Three lower bounds compared for a sextic potential on the line

(a) A particle on the line has H = −d²/dx² + V with V = x⁶/2 + 4x⁴ + x²/2 (ħ²/2m = 1). E₀ is its lowest energy. Bound E₀ by a solvable potential, by a factorization and by Temple's inequality.
(b) As in (a), with V = x⁶ + 4x⁴ + x²/2.

Bounds are rounded outwards (lower ones down, upper ones up), and energy variances are rounded up. Gaps, percentages and ratios of misses come from the rounded numbers as printed.

(a) The ground state has no node, so work among even states. By symmetry all formulas are written for x > 0.

The harmonic potential V₀ = 9x²/4 has levels eₙ = (3/2)(4n + 1). Since
  V − V₀ + 1/5 = x⁶/2 + 4x⁴ − 7x²/4 + 1/5 = (245/64)(x² − 8/35)² + x⁶/2 + 11x⁴/64 ≥ 0
min–max gives E₀ ≥ 3/2 − 1/5 = 13/10.

For real W(x), integrating ‖ψ′ + Wψ‖² by parts gives H = A†A + U, with A = d/dx + W and U = V + W′ − W² (W(0) = 0 leaves no boundary term). As A†A ≥ 0, E₀ ≥ inf U, and a number lies under U if the difference can be written with no negative term. With W = kx³ + bx² + ax, U = (1/2 − k²)x⁶ − 2bkx⁵ + (−2ak − b² + 4)x⁴ − 2abx³ + (−a² + 3k + 1/2)x² + 2bx + a, and inf U is largest near a = 1.81, b = 0.190 and k = 0.698. For W = 7x³/10 + 3x²/20 + 9x/5,
  W′ = 21x²/10 + 3x/10 + 9/5 and W² = 49x⁶/100 + 21x⁵/100 + 1017x⁴/400 + 27x³/50 + 81x²/25
  U = x⁶/100 − 21x⁵/100 + 583x⁴/400 − 27x³/50 − 16x²/25 + 3x/10 + 9/5
  U − 9/5 = x²(x − 1/2)²[(1/100)(x − 10)² + 51/200] + (153/200)x(x − 5/8)² + x²/400 + 3x/2560 ≥ 0
so E₀ ≥ 9/5 = 1.8.

Let E₁ be the next level in this sector. The harmonic potential V₀ = 9x² has levels eₙ = 3(4n + 1). Since
  V − V₀ + 33/8 = x⁶/2 + 4x⁴ − 17x²/2 + 33/8 = (x² − 1)²(x²/2 + 3) + 2(x² − 3/4)² ≥ 0
min–max gives E₁ ≥ 15 − 33/8 = 87/8. If E₁ ≥ ρ, then (H − E₀)(H − ρ) ≥ 0, so a state of mean energy η < ρ and variance σ² gives Temple's bounds η − σ²/(ρ − η) ≤ E₀ ≤ η.

For ψ = φ = e^(−5x²/4), (H − 5/2)ψ = (x⁶/2 + 4x⁴ − 23x²/4)φ. Averaging over the normalized φ², ⟨xⁿ⁺²⟩/⟨xⁿ⟩ = (n + 1)/5, so ⟨x²⟩ = 1/5, ⟨x⁴⟩ = 3/25, ⟨x⁶⟩ = 3/25, ⟨x⁸⟩ = 21/125, ⟨x¹⁰⟩ = 189/625 and ⟨x¹²⟩ = 2079/3125. Then
  (ψ, (H − 5/2)ψ) = ⟨x⁶/2 + 4x⁴ − 23x²/4⟩ = 3/50 + 12/25 − 23/20 = −61/100
  ‖(H − 5/2)ψ‖² = ⟨x¹²/4 + 4x¹⁰ + 41x⁸/4 − 46x⁶ + 529x⁴/16⟩ = 2079/12500 + 756/625 + 861/500 − 138/25 + 1587/400 = 77271/50000
so η = 5/2 − 61/100 = 189/100 and σ² = 77271/50000 − (61/100)² < 1.18. Thus E₀ ≥ 189/100 − 1.18/(87/8 − 189/100) > 1.758.

So 1.800 ≤ E₀ ≤ 1.890, a gap of 4.9% of the zero-point energy. Numerically (uncertified) E₀ ≈ 1.8511. On the same scale the lower bounds 1.300, 1.800 and 1.758 miss it by 30%, 2.8% and 5.0%, and the upper by 2.1%. Here the factorization comes 0.0931/0.0511 ≈ 1.8 times closer than Temple's inequality.

(b) The harmonic potential V₀ = 4x² has levels eₙ = 2(4n + 1). Since
  V − V₀ + 3/4 = x⁶ + 4x⁴ − 7x²/2 + 3/4 = x²(x² − 1/2)² + 5(x² − 3/8)² + 3/64 ≥ 0
min–max gives E₀ ≥ 2 − 3/4 = 5/4.

With W = bx³ + ax, U = (1 − b²)x⁶ + (4 − 2ab)x⁴ + (−a² + 3b + 1/2)x² + a, and inf U is largest near a = 1.90 and b = 1.00. For W = x³ + 19x/10,
  W′ = 3x² + 19/10 and W² = x⁶ + 19x⁴/5 + 361x²/100
  U = x⁴/5 − 11x²/100 + 19/10
  U − 471/250 = x⁴/5 − 11x²/100 + 2/125 = (1/5)(x² − 11/40)² + 7/8000 ≥ 0
so E₀ ≥ 471/250 = 1.884.

The harmonic potential V₀ = 9x² has levels eₙ = 3(4n + 1). Since
  V − V₀ + 23/6 = x⁶ + 4x⁴ − 17x²/2 + 23/6 = x²(x² − 1)² + 6(x² − 19/24)² + 7/96 ≥ 0
min–max gives E₁ ≥ 15 − 23/6 = 67/6.

For ψ = φ = e^(−3x²/2), (H − 3)ψ = (x⁶ + 4x⁴ − 17x²/2)φ. Averaging over the normalized φ², ⟨xⁿ⁺²⟩/⟨xⁿ⟩ = (n + 1)/6, so ⟨x²⟩ = 1/6, ⟨x⁴⟩ = 1/12, ⟨x⁶⟩ = 5/72, ⟨x⁸⟩ = 35/432, ⟨x¹⁰⟩ = 35/288 and ⟨x¹²⟩ = 385/1728. Then
  (ψ, (H − 3)ψ) = ⟨x⁶ + 4x⁴ − 17x²/2⟩ = 5/72 + 1/3 − 17/12 = −73/72
  ‖(H − 3)ψ‖² = ⟨x¹² + 8x¹⁰ − x⁸ − 68x⁶ + 289x⁴/4⟩ = 385/1728 + 35/36 − 35/432 − 85/18 + 289/48 = 4169/1728
so η = 3 − 73/72 = 143/72 and σ² = 4169/1728 − (73/72)² = 3589/2592. Thus E₀ ≥ 143/72 − (3589/2592)/(67/6 − 143/72) = 9705/5288 > 1.835.

So 1.884 ≤ E₀ ≤ 1.987, a gap of 5.4% of the zero-point energy. Numerically (uncertified) E₀ ≈ 1.8999. On the same scale the lower bounds 1.250, 1.884 and 1.835 miss it by 34%, 0.84% and 3.4%, and the upper by 4.6%. Here the factorization comes 0.0649/0.0159 ≈ 4.1 times closer than Temple's inequality.